Choosing moments to bound the energy of a seven-site cluster with 13 bonds in the attractive Hubbard model

The seven sites have one orbital each, and the 13 bonds are 1–2–…–7, 2–4, 2–5, 2–6, 3–6, 3–7, 4–7 and 5–7. The Hamiltonian is H = −t Σ hᵢⱼ + U Σ nᵢ↑nᵢ↓, where hᵢⱼ = Σσ (c†ᵢσ cⱼσ + h.c.) hops along a bond. Here t = 1 and U = −6, so energies are in units of t.

E₀ is the lowest energy of this finite lattice model with five electrons. Which of 12 families of constraints raise a lower bound on it most?

Bounds are rounded outwards (lower ones down, upper ones up), and in the table of candidates, shares between 1.5% and 2% are rounded down. Unless stated otherwise, gaps and percentages come from the printed numbers.

The one-electron levels are −4.043, −0.743, 0 (twice), 0.612, 2 and 2.174, so five free electrons leave an open shell, with one in the two orbitals at 0, at a total of −9.57. With the interaction, the best determinant found gives E₀ ≤ −17.010, and a Lanczos vector of spin 1/2 over 735 determinants gives E₀ ≤ −17.664. Their difference, 0.654, serves as the correlation energy.

A ground state chosen with total Sᶻ = ½ makes the matrix ⟨A†B⟩ positive semidefinite for A, B in any list of operators, and has ⟨A†(Σnᵢ − 5)⟩ = ⟨A†(Sᶻ − ½)⟩ = 0, so the least ⟨H⟩ under these conditions is a lower bound. The first list has 1, cᵢσ, nᵢ, nᵢ↑nᵢ↓, cᵢ↑cᵢ↓, the spins Sᵢ and their adjoints. Operators that lead to an impossible sector are set to annihilate the state. Averaging over the eight permutations of the sites that preserve H leaves 110 unknown moments, and the bound is −21.573, which up to rounding is the free value plus U for two pairs. No state has the optimal moments found. They make site 2 empty, single and double with probabilities p₀ = 0.539, p₁ = 0.000 and p₂ = 0.461, for which Cauchy–Schwarz limits √(⟨h₁₂⟩² + ⟨h₂₃⟩² + ⟨h₂₄⟩² + ⟨h₂₅⟩² + ⟨h₂₆⟩²) to √(8p₁)(√p₀ + √p₂) = 0.00, yet they have √(1.691² + 0.515² + 0.515² + 0.515² + 0.515²) = 1.98.

At site 3 the equations of motion are
  [c₃↑, H] = −c₂↑ − c₄↑ − c₆↑ − c₇↑ − 6n₃↓c₃↑,
  [n₃↓c₃↑, H] = −6n₃↓c₃↑ − (n₃↓c₂↑ − S⁻₃c₂↓ + c†₂↓c₃↑c₃↓) − (n₃↓c₄↑ − S⁻₃c₄↓ + c†₄↓c₃↑c₃↓) − (n₃↓c₆↑ − S⁻₃c₆↓ + c†₆↓c₃↑c₃↓) − (n₃↓c₇↑ − S⁻₃c₇↓ + c†₇↓c₃↑c₃↓).
They suggest some of these 12 candidates, each taken together with adjoints, spin-rotated images and i ↔ j:
- Hubbard operators: nᵢ↓cᵢ↑ on the 7 sites
- bond hops: c†ᵢσ cⱼσ′ on the 13 bonds
- bond pairs: cᵢσ cⱼσ′ on the 13 bonds
- spin-dressed electrons: Sᶻᵢcⱼ↑ + S⁻ᵢcⱼ↓ on the 13 bonds
- charge-dressed electrons: nᵢcⱼ↑ on the 13 bonds
- pair-dressed holes: c†ⱼ↓cᵢ↑cᵢ↓ on the 13 bonds
- exchange operators: Sᵢ·Sⱼ on the 13 bonds
- assisted hops: Σσ (nᵢ,−σ − ½)c†ᵢσ cⱼσ on the 13 bonds
- distant spin dressings: Sᶻᵢcₖ↑ + S⁻ᵢcₖ↓ on the 7 pairs i, k two bonds apart
- distant pair dressings: c†ₖ↓cᵢ↑cᵢ↓ on the 7 pairs i, k two bonds apart
- two-site density matrices: ρ ⪰ 0 on the 13 bonds
- three-site density matrices: ρ ⪰ 0 on the 24 connected triples

Each round tries every candidate left. The table gives the share of the remaining gap that it closes, and the best is kept. A row ends when its family is kept. We stop after six rounds. Figures for sets whose bounds aren't printed use unrounded values.

candidate | round 1 | round 2 | round 3 | round 4 | round 5 | round 6
Hubbard operators | 64%
bond hops | 45% | 1% | 15% | 12% | 4% | 4%
bond pairs | 0% | 0% | 1.7% | 0.2% | 0% | 0%
spin-dressed electrons | 29% | 12% | 15% | 13% | 18% | 18%
charge-dressed electrons | 0% | 27% | 18% | 30%
pair-dressed holes | 0% | 16% | 23%
exchange operators | 0% | 0% | 0% | 0.2% | 1% | 0.2%
assisted hops | 33% | 0.4% | 1.8% | 3% | <0.1% | 0.1%
distant spin dressings | 0.1% | 28% | 16% | 17% | 18% | 17%
distant pair dressings | 0% | 32% | 21% | 25% | 29%
two-site density matrices | 34% | 8% | 0% | 0% | 0% | 0%
three-site density matrices | 57% | 51%

round | added | moments | largest block | seconds for the kept set | E₀ ≥ | gap/correlation energy
1 | Hubbard operators | 154 | 11 | 0.07 | −19.088 | 218%
2 | three-site density matrices | 964 | 11 | 1.6 | −18.359 | 106%
3 | pair-dressed holes | 1032 | 16 | 1.7 | −18.196 | 81%
4 | charge-dressed electrons | 1175 | 24 | 3.3 | −18.037 | 57%
5 | distant pair dressings | 1350 | 29 | 4.5 | −17.930 | 41%
6 | spin-dressed electrons | 1635 | 37 | 6.7 | −17.881 | 33%

The distant pair dressings work together with the Hubbard operators: they raise the bound by under 0.001 in round 1, but by 0.457 in round 2. Once the Hubbard operators are in, the gain from bond hops falls from 1.763 to 0.020. Leaving one family out of the final set multiplies its gap by 4.4 (Hubbard operators), 1.50 (three-site density matrices), 1.64 (pair-dressed holes), 1.58 (charge-dressed electrons), 1.40 (distant pair dressings) and 1.23 (spin-dressed electrons).

Here are some uncertified moments of the optima found, beside the symmetry-averaged trial state's. Spin correlations are left out where the energy needn't fix them yet.

moment | round 1 | round 2 | round 6 | trial state
⟨n₁⟩ | 0.579 | 1.041 | 1.145 | 1.605
⟨n₂⟩ | 0.817 | 0.815 | 0.832 | 0.560
⟨n₃⟩ | 0.752 | 0.593 | 0.564 | 0.614
⟨n₇⟩ | 0.596 | 0.770 | 0.768 | 0.379
⟨n₁↑n₁↓⟩ | 0.224 | 0.451 | 0.499 | 0.760
⟨n₂↑n₂↓⟩ | 0.275 | 0.269 | 0.275 | 0.173
⟨n₃↑n₃↓⟩ | 0.280 | 0.187 | 0.168 | 0.166
⟨n₇↑n₇↓⟩ | 0.190 | 0.269 | 0.264 | 0.084
⟨h₁₂⟩ | 0.904 | 0.972 | 0.948 | 0.902
⟨h₂₃⟩ | 0.561 | 0.573 | 0.548 | 0.491
⟨h₃₄⟩ | 0.631 | 0.567 | 0.549 | 0.588
⟨h₃₇⟩ | 0.642 | 0.599 | 0.574 | 0.588
⟨S₁·S₂⟩ | – | −0.044 | −0.041 | −0.046
⟨S₂·S₃⟩ | – | −0.011 | −0.016 | −0.015
⟨S₃·S₄⟩ | – | −0.011 | −0.017 | −0.016
⟨S₃·S₇⟩ | – | −0.014 | −0.017 | −0.018

With the multipliers checked in interval arithmetic, the families kept give −17.881 ≤ E₀ ≤ −17.664. For other values of U, here is the bracket with the first list and Hubbard operators, and the share of it that one more family closes.

U | −8 | −2 | 1 | 2 | 4 | 8 | 16
E₀ ≤ | −21.148 | −11.701 | −8.776 | −8.142 | −7.241 | −6.421 | −5.697
E₀ ≥ | −22.748 | −12.215 | −8.904 | −8.565 | −8.216 | −7.765 | −7.240
bond hops | 1% | 4% | 6% | 5% | 7% | 8% | 6%
bond pairs | 0% | 0% | 0% | <0.1% | <0.1% | 0% | 0%
spin-dressed electrons | 11% | 15% | 63% | 66% | 61% | 61% | 58%
charge-dressed electrons | 27% | 37% | 43% | 29% | 23% | 24% | 23%
pair-dressed holes | 17% | 20% | 15% | 11% | 8% | 6% | 5%
exchange operators | 0% | 0% | 0% | 0% | 0% | 0% | 0%
assisted hops | 1% | 0.1% | 4% | 8% | 7% | 7% | 10%
distant spin dressings | 25% | 37% | 52% | 50% | 50% | 57% | 55%
distant pair dressings | 32% | 38% | 31% | 30% | 29% | 28% | 22%
two-site density matrices | 8% | 12% | 12% | 19% | 21% | 24% | 25%
three-site density matrices | 52% | 51% | 42% | 49% | 51% | 57% | 56%